Stability against breakup of charges (+2, −1, −2, +2) of masses (10, 10, 1.5, 1)

Four point charges move in continuous three-dimensional space, with H = Σ pᵢ²/2mᵢ + Σᵢ<ⱼ qᵢqⱼ/rᵢⱼ and ħ = 1. Particles 1 to 4 have charges +2, −1, −2, +2 and masses 10, 10, 1.5, 1. E is the bottom of the spectrum, at zero total momentum. Labels such as 12 name groups of particles. Is there a bound state, and by how much?

All bounds are rounded outwards (lower ones down, upper ones up), with T and the required −V rounded up. Percentages come from the printed numbers and, except the first trial function's, are rounded down.

By the HVZ theorem the continuum starts at the lowest breakup into two fragments. A trial energy proves binding only against lower bounds on those. A fragment with no attraction counts as 0, and a pair with attraction −g/r and ν = 1/mᵢ + 1/mⱼ has −g²/(2ν). Triples are bounded below by a verified local energy (Barta) or by their pairs. Upper bounds come from Gaussians or from their own breakups. Rounded outwards:
12: g = 2, ν = 0.2, energy −10
13: g = 4, ν = 23/30, energy [−10.4348, −10.4347]
24: g = 2, ν = 1.1, energy [−1.8182, −1.8181]
34: g = 4, ν = 5/3, energy −4.8
123: [−13.4183, −13.3897], at least 28% below its pair 13
124: [−10.0124, −10.0000], not shown to be below its pair 12
134: [−10.4541, −10.4347], not shown to be below its pair 13
234: [−4.8070, −4.8000], not shown to be below its pair 34

The breakups are:
fragments | their charges | energy
12 + 34 | +1, 0 | −14.8
123 + 4 | −1, +2 | [−13.4183, −13.3897]
13 + 24 | 0, +1 | [−12.2530, −12.2528]
134 + 2 | +2, −1 | [−10.4541, −10.4347]
124 + 3 | +3, −2 | [−10.0124, −10.0000]
234 + 1 | −1, +2 | [−4.8070, −4.8000]
14 + 23 | +4, −3 | 0
The lowest is 12 + 34.

A first trial function is exp(−Σ aᵢⱼrᵢⱼ²), with a₁₂ = 28, a₁₃ = 0.052, a₂₄ = 0.012, a₃₄ = 1.6 and the rest zero. Its kinetic energy is (3/2)Σaν ≈ (3/2)(28 × 0.2 + 0.052 × 23/30 + 0.012 × 1.1 + 1.6 × 5/3) ≈ 12.48. Each ⟨1/r⟩ is √(8/(πΩ)), where Ω is the pair's resistance in a network of conductances aᵢⱼ: Ω₁₂ = 0.03570, Ω₁₃ = 15.65, Ω₁₄ = 16.04, Ω₂₃ = 15.67, Ω₂₄ = 16.06, Ω₃₄ = 0.6212. The potential energy is −2 × 8.446 − 4 × 0.4034 + 4 × 0.3984 + 2 × 0.4031 − 2 × 0.3982 − 4 × 2.025 ≈ −25.00. The total, about −12.52, is 15% short of −14.8000.

Sums of such Gaussians, with every aᵢⱼ locally optimized as a random search adds terms, under a growing cap on their widths, give in ball arithmetic the upper bounds U. Margins are relative, and rounded down.
Gaussians | U | margin below −14.8000 | seconds
1 | −12.55 | −15.3% | 0.07
3 | −14.32 | −3.25% | 0.2
8 | −14.75 | −0.338% | 0.5
20 | −15.2823 | 3.25% | 1.4
60 | −15.3843 | 3.94% | 3.0
200 | −15.3923 | 4.00% | 12

U first passes −14.8000 with 20 Gaussians. The system is bound, by at least 0.592. A separate splitting of H into triples gives E ≥ −16.400, so the binding energy is at most 1.60.

In the last trial state (⟨1/r⟩ is rounded so as to raise the energy, and ⟨r⟩ is uncertified):
pairs | qᵢqⱼ | ⟨1/r⟩ | ⟨r⟩ | ⟨r⟩ of the pair alone
12 | −2 | 9.3924 | 0.165 | 0.150
13 | −4 | 3.0217 | 0.559 | 0.288
14 | +4 | 1.3518 | 0.969 | –
23 | +2 | 2.5164 | 0.588 | –
24 | −2 | 1.3815 | 0.968 | 0.825
34 | −4 | 1.8973 | 0.816 | 0.625
Its potential energy is thus V ≤ −30.783, and its kinetic energy is found to be T ≤ 48.631/m₁ + 44.790/m₂ + 6.1707/m₃ + 1.9366/m₄. For other masses the same state, best dilated, gives E ≤ −V²/(4T). That proves binding if it's below each breakup whose fragments don't have opposite charges, since a 1/r tail binds any that do. For example:
change | T | E ≤ | those breakups ≥ | verdict
m₁ × 0.8 | 16.609 | −14.263 | −13.689 (12 + 34) | bound
m₁ × 1.25 | 14.420 | −16.428 | −15.912 (12 + 34) | bound
m₂ × 0.8 | 16.513 | −14.346 | −13.689 (12 + 34) | bound
m₂ × 1.25 | 14.497 | −16.341 | −15.912 (12 + 34) | bound
m₃ × 0.8 | 16.421 | −14.426 | −14.364 (12 + 34) | bound
m₃ × 1.25 | 14.570 | −16.259 | −15.218 (12 + 34) | bound
m₄ × 0.8 | 15.877 | −14.920 | −14.174 (12 + 34) | bound
m₄ × 1.25 | 15.006 | −15.786 | −15.455 (12 + 34) | bound
At the original masses it's enough that −V ≥ 30.188 > √(4 × 15.393 × 14.8000). The repulsions add up to at most 10.44 and can only raise thresholds, so they could all be 5.6% stronger.

Suppose that only one level of the trial state's symmetry lay below ρ = −14.8000, which isn't proved. With the state's variance of 7.65 and ρ − U ≥ 0.592, Temple's inequality would give E ≥ −15.39233 − 7.65/0.592 ≥ −28.4, no better than −16.400. A further calculation, which weights the residual by the inverse kinetic energy (Lehmann and Goerisch), would give −15.4104. Without the hypothesis, this shows only that some level lies between that value and ρ.